A ground-state bootstrap for a spin-½ chain of period two with YXY, ZZ, X and Z terms

Each cell n ∈ ℤ has two spins ½, with Pauli matrices (Xₙ, Yₙ, Zₙ) and (X′ₙ, Y′ₙ, Z′ₙ), and

H = Σₙ [Y′ₙXₙ₊₁Y′ₙ₊₁ + 0.25 ZₙZ′ₙ − X′ₙ − 1.5 Z′ₙ].

Without a trial state, bound ⟨ZₙZ′ₙ⟩ and the energy per cell, e, in every translation-invariant ground state.

Bounds are rounded outwards (lower ones down, upper ones up). Widths and percentages come from the printed bounds.

A ground state is stationary and no local operator A can lower its energy, so ⟨[H, A]⟩ = 0 and ⟨A†[H, A]⟩ ≥ 0. For example,

[H, Xₙ] = 2i(0.25YₙZ′ₙ),
[H, Zₙ] = 2i(−Y′ₙ₋₁YₙY′ₙ),
[H, X′ₙ] = 2i(−1.5Y′ₙ + 0.25ZₙY′ₙ − Y′ₙ₋₁XₙZ′ₙ − Z′ₙXₙ₊₁Y′ₙ₊₁),
[H, Z′ₙ] = 2i(Y′ₙ + Y′ₙ₋₁XₙX′ₙ + X′ₙXₙ₊₁Y′ₙ₊₁).

A semidefinite program over locally translation-invariant density matrices on four spins (ordered 1, 1′, 2, …) gives only ⟨ZₙZ′ₙ⟩ ≥ −1. Each line adds one equation, or the real part of one inequality, rescaled and with its strings translated to the origin. It was picked for its gain and brevity, from up to 12 violated ones tried at that step. Its value at the previous optimum and the program's new bound follow. Any last steps that gained almost nothing are left out.
- A = Z₁Y′₁: ⟨X′₁ − 6Z₁X′₁ + 4Z₁Z′₁ + 4Y′₁Y₂⟩ = 0 (was −4.00), and now ⟨ZₙZ′ₙ⟩ ≥ −0.888.
- A = Z₁X′₁X₂Y′₂: ⟨4Z₁Z′₁ − Y′₁X₂Y′₂ − 6Z₁X′₁X₂X′₂ + 4Z₁X′₁X₂Z′₂ + 6Z₁Y′₁X₂Y′₂⟩ = 0 (was −3.71), and now ⟨ZₙZ′ₙ⟩ ≥ −0.878.
- A = X₁Y′₁: ⟨3X₁X′₁ − 2X₁Z′₁⟩ = 0 (was 2.92), and now ⟨ZₙZ′ₙ⟩ ≥ −0.858.
- A = Z₁X′₁Y₂: ⟨Y′₁Y₂ − 6Z₁Y′₁Y₂ − Z₁X′₁X₂Z′₂⟩ = 0 (was 0.90), and now ⟨ZₙZ′ₙ⟩ ≥ −0.846.

Starting afresh from ⟨ZₙZ′ₙ⟩ ≤ 1:
- A = X₁: ⟨Z₁Z′₁⟩ ≤ 0 (was 1.00), and now ⟨ZₙZ′ₙ⟩ ≤ 0.001.

Starting afresh from e ≤ 2.177:
- A = X′₁ + 2iY′₁ − Z′₁: ⟨4Z₁ + 26X′₁ + 34Z′₁ − Z₁X′₁ − 5Z₁Z′₁ − 16Y′₁X₂Y′₂⟩ ≥ 40 (was −51.62), and now e ≤ −1.464.
- A = 3X₁ − iY₁: ⟨3Z′₁ + 5Z₁Z′₁ + 2Y′₁X₂Y′₂⟩ ≤ 0 (was 5.57), and now e ≤ −1.675.
- A = Y′₁: ⟨6X′₁ − 4Z′₁ − Z₁X′₁⟩ = 0 (was 2.98), and now e ≤ −1.747.

The state may be averaged over complex conjugation and over the Pauli strings that commute with H, which settles many equations. With the remaining ones that fit the window (for single strings A within it), and the inequalities of all A on k adjacent spins, the bounds are as follows. Widths are those of e, relative to the estimate |e| ≈ 2.14876 from the trial state below.

spins | k | equations | ⟨ZₙZ′ₙ⟩ | e | width / |e| | time
4 | 1 | 30 | −0.842 to −0.099 | −2.177 to −1.855 | 15% | 0.1 s
5 | 2 | 70 | −0.841 to −0.411 | −2.1745 to −1.981 | 9.0% | 1 s

A matrix-product state of bond dimension 16 has ⟨ZₙZ′ₙ⟩ = −0.8376 and proves e ≤ −2.14876. On five spins:

conditions | ⟨ZₙZ′ₙ⟩
equations only | −0.841 to 0.841
equations, k = 1 | −0.841 to −0.100
equations, k = 2 | −0.841 to −0.411
e ≤ −2.14876 only | −0.877 to −0.423
equations, k = 2, e ≤ −2.14876 | −0.840 to −0.527

On five spins positivity alone gives e ≥ −2.1761, and commutators raise that to −2.1745, closing about 6% of its gap to −2.14876. Without a trial state, the best bounds are −0.841 ≤ ⟨ZₙZ′ₙ⟩ ≤ −0.411 and −2.1745 ≤ e ≤ −1.981. They come from the first table's row for five spins. The programs' certificates are not printed.